A Delsarte–Yudin test of the axes through the shortest vectors of the Barnes–Wall lattice as a ground state of exp(−2r²) on ℝP¹⁵

N = 2160 undirected axes in ℝ¹⁶ act as classical particles. Two at an angle θ have the distance r = sin θ. The energy E sums exp(−2r²) over all 2331720 pairs, and E₀ is its minimum. The candidate is the axes through the 4320 shortest vectors of the Barnes–Wall lattice, normalized, which are known to form a spherical 5-design.

Bounds are rounded outwards (lower ones down, upper ones up). Unlike other decimals, differences from a bound (also as percentages) use its printed value, and shares of the slack are rounded so that they add up.

The lattice is integral with minimal norm 4, so the inner products are ±1, ±1/2 (a each), ±1/4 (b each) and 0. The design property gives 2 + a/2 + b/8 = 270 and 2 + a/8 + b/128 = 45, so a = 280 and b = 1024. Opposite points share an axis, so the counts at ± each inner product are added and halved.

With t = cos²θ, a pair has f(t) = exp(2t − 2). The zonal polynomials of ℝP¹⁵ are P₁ = (16t − 1)/15, P₂ = (120t² − 36t + 1)/85, P₃ = (704t³ − 440t² + 60t − 1)/323, P₄ = (18304t⁴ − 18304t³ + 5280t² − 440t + 5)/4845, … Decimals are calculated from unrounded values, and then rounded.
t | partners n | f | P₁ | P₂ | P₃ | P₄
0 | 855 | 0.135335283 | −1/15 | 1/85 | −1/323 | 1/969
1/16 | 1024 | 0.153354967 | 0 | −5/544 | 77/20672 | −207/165376
1/4 | 280 | 0.22313016 | 1/5 | −1/170 | −5/646 | 7/3230
So E/N = ½ Σ n f = 167.611799. The candidate's structure factors S_k = 1 + Σ n P_k are S₁ = 0, S₂ = 0, S₃ = 0, S₄ = 390/323, so it's a 3-design. Any configuration's S_k are sums of squares, and for h = Σ c_k P_k,
2E/N = 2160c₀ − h(1) + Σ n (f − h) + Σ_(k≥1) c_k S_k.
A bound needs h ≤ f and c₁, c₂, … ≥ 0.

Interpolating f at its own 0, 1/16, 1/16, 1/4, 1/4 gives Newton coefficients 0.135335283, 0.288314938, 0.294319935, 0.218441445, 0.116274446, and h = 0.155627151 + 0.35109019 P₁ + 0.297151097 P₂ + 0.133564617 P₃ + 0.0307774088 P₄. It proves E₀/N ≥ 167.59321, and misses the candidate by (c₄S₄)/2 ≈ 0.0186.

In an ideal 3-design, the 2159 partners would have Σt = 134, Σt² = 43/2, Σt³ = 37/8. Gauss quadrature puts them at the roots of 5060t² − 1263t + 28, that is at 0.0246, 0.225, with weights 1755.32, 403.68. Let h touch f nearby. The divided differences of f at 1/41, 1/41, 9/40, 9/40 are
order 0: 0.142100672, 0.142100672, 0.212247974, 0.212247974
order 1: 0.284201345, 0.349670439, 0.424495948
order 2: 0.326350499, 0.372990378
order 3: 0.232490581
Newton's products expand as
t − 1/41 = 25/656 + (15/16) P₁
(t − 1/41)² = 1285/161376 + (309/1312) P₁ + (17/24) P₂
(t − 1/41)²(t − 9/40) = 147/430336 + (703599/23668480) P₁ + (51/205) P₂ + (323/704) P₃
So h = 0.155609588 + 0.350211581 P₁ + 0.289004057 P₂ + 0.106668264 P₃. The slack f − h = (t − 1/41)²(t − 9/40)² f⁽⁴⁾(ξ)/24 is nonnegative, like every derivative of f. Hence E₀/N ≥ (2160c₀ − h(1))/2 ≈ (2160 × 0.155609588 − 0.90149349)/2, and
167.60760 ≤ E₀/N ≤ 167.61180.

These bounds differ by 0.00420, which is 1.1% of the 0.390 saved over random positions. Of the slack, 33.9% comes from t = 0, 53.1% from t = 1/16 and 13.0% from t = 1/4.

Lower degrees give 165.4 (degree 1, contacts at 0.062) and 167.47 (degree 2, contacts at 0, 0.16).